O(8) quantum rotors on the triangular tube

Each site of the infinite triangular tube (three legs, joined by a triangle of rungs at every step) has a unit vector n with 8 components, whose squared angular momentum L² has levels l(l + 6). A site has 2 leg bonds and 2 rung bonds.
H = ½ Σ L_i² − 20 Σ_leg n_i·n_j − 60 Σ_rung n_i·n_j.
Bound the ground-state energy per site, e.

Bounds are rounded outwards (lower ones down, upper ones up). Gaps come from the printed bounds.

Write the coupling as −80n·γn, where the matrix γ has 1/8 on leg bonds and 3/8 on rung bonds. Then −1 ≤ γ ≤ 1, and dropping L² gives e ≥ −80. Next give each bond the share |γ_ij| of its ends' kinetic energy. Its ground state is rotation invariant, and there it is |γ_ij| times the pendulum L² − 160 cos θ, with cos θ = n_i·n_j, which is tridiagonal on the zonal harmonics C_l, since cos θ C_l = ((l + 6)C_(l+1) + l C_(l−1))/(2l + 6). Its off-diagonal entries are negative, so putting any positive numbers in place of the C_l bounds it by the least ratio of a row's value to its C_l. Successive ratios C_l/C_(l−1) = 0.653, 0.586, 0.524, 0.469, 0.421, 0.379, 0.346, 0.334, 0.427, 1, 1, … give at least −105.68. The shares add up to ½ per site, so e ≥ −52.840.

Completing a square gives L_i² ≥ div F_i − F_i² for any tangent field F_i. For a matrix B = b(γ), let F_i be the part of (Bn)_i tangent to the sphere, and s = n_i·(Bn)_i. Then L_i² ≥ 7(B_ii − s) + s² − (Bn)_i², and s² − 7s ≥ −49/4. What is left of H is a quadratic form in unit vectors, which its extreme eigenvalue bounds, so
e ≥ (7/2) tr b − 49/8 − ½ max(b² + 160γ),
with the trace taken per site and the maximum over −1 ≤ γ ≤ 1. Closed walks, with steps u = 1/8 and v = 3/8, give tr γ² = 2u² + 2v² = 5/16, tr γ³ = 2v³ = 27/256, tr γ⁴ = 6u⁴ + 24u²v² + 6v⁴ = 177/1024, tr γ⁵ = 40u²v³ + 10v⁵ ≈ 0.107 and tr γ⁶ = 20u⁶ + 180u⁴v² + 180u²v⁴ + 22v⁶ ≈ 0.123, while tr γ = 0.
b = 9.96 − 8.03γ has tr b = 9.96 and b² + 160γ = 99.2016 + 0.0424γ + 64.4809γ² ≤ 163.725, so e ≥ −53.128.
b = 12.45 − 7.78γ − 3.64γ² has tr b = 11.3125 and b² + 160γ = 155.0025 − 33.722γ − 30.1076γ² + 56.6384γ³ + 13.2496γ⁴ ≤ 161.061, so e ≥ −47.062.
b = 12.65 − 6.74γ − 3.25γ² − 1.77γ³ has tr b ≈ 11.44770 and b² + 160γ = 160.0225 − 10.522γ − 36.7974γ² − 0.971γ³ + 34.4221γ⁴ + 11.505γ⁵ + 3.1329γ⁶ ≤ 160.793, so e ≥ −46.455.
The spherical model's b = √(160 − 160γ) has tr b ≥ 11.76544 by Gauss quadrature, so e ≥ −44.946, which is the spin-wave energy less 49/8, but for rounding and the error of that quadrature.

From above, independent rotors with |ψ|² = exp(κ cos θ) have ⟨cos θ⟩ = m(κ) = I₄(κ)/I₃(κ) and energy (7/8)κm − 80m². At κ = 22, m = 0.85034 and e ≤ −41.477. If |ψ|² is the distribution of the directions of correlated Gaussian vectors, the bound is only −41.067.

The table collects the lower bounds, by the degree of b. Gaps to −41.477 are relative to the best trial state's zero-point energy, −41.477 + 80 = 38.523.
method | e ≥ | gap | seconds
single bonds | −52.840 | 29% | –
degree 1 | −53.128 | 30% | 0.004
degree 2 | −47.062 | 14% | 0.007
degree 3 | −46.455 | 13% | 0.009
degree 5 | −45.467 | 10% | 0.02
degree 8 | −45.141 | 9.5% | 0.1
square root | −44.946 | 9.0% | 0.1
So −44.946 ≤ e ≤ −41.477. Second-order perturbation theory gives −(400 + 3600)/56 ≈ −71.429, below the proved floor. Spin waves give −80 + 7/2 × 11.766 ≈ −38.82, above a trial state.

With the coupling scaled, and the better lower bound's gap relative to the size of the upper bound:
factor | e ≥ (bonds) | e ≥ (square root) | e ≤ | state | gap
1/8 | −2.82 | −1.49 | −1.15 | Gaussian | 30%
1/4 | −8.35 | −5.54 | −4.53 | Gaussian | 22%
1/2 | −21.95 | −17.01 | −14.85 | Gaussian | 15%
2 | −119.94 | −107.89 | −103.11 | product | 4.6%
4 | −261.71 | −243.77 | −237.16 | product | 2.8%
16 | −1159.60 | −1121.41 | −1108.61 | product | 1.2%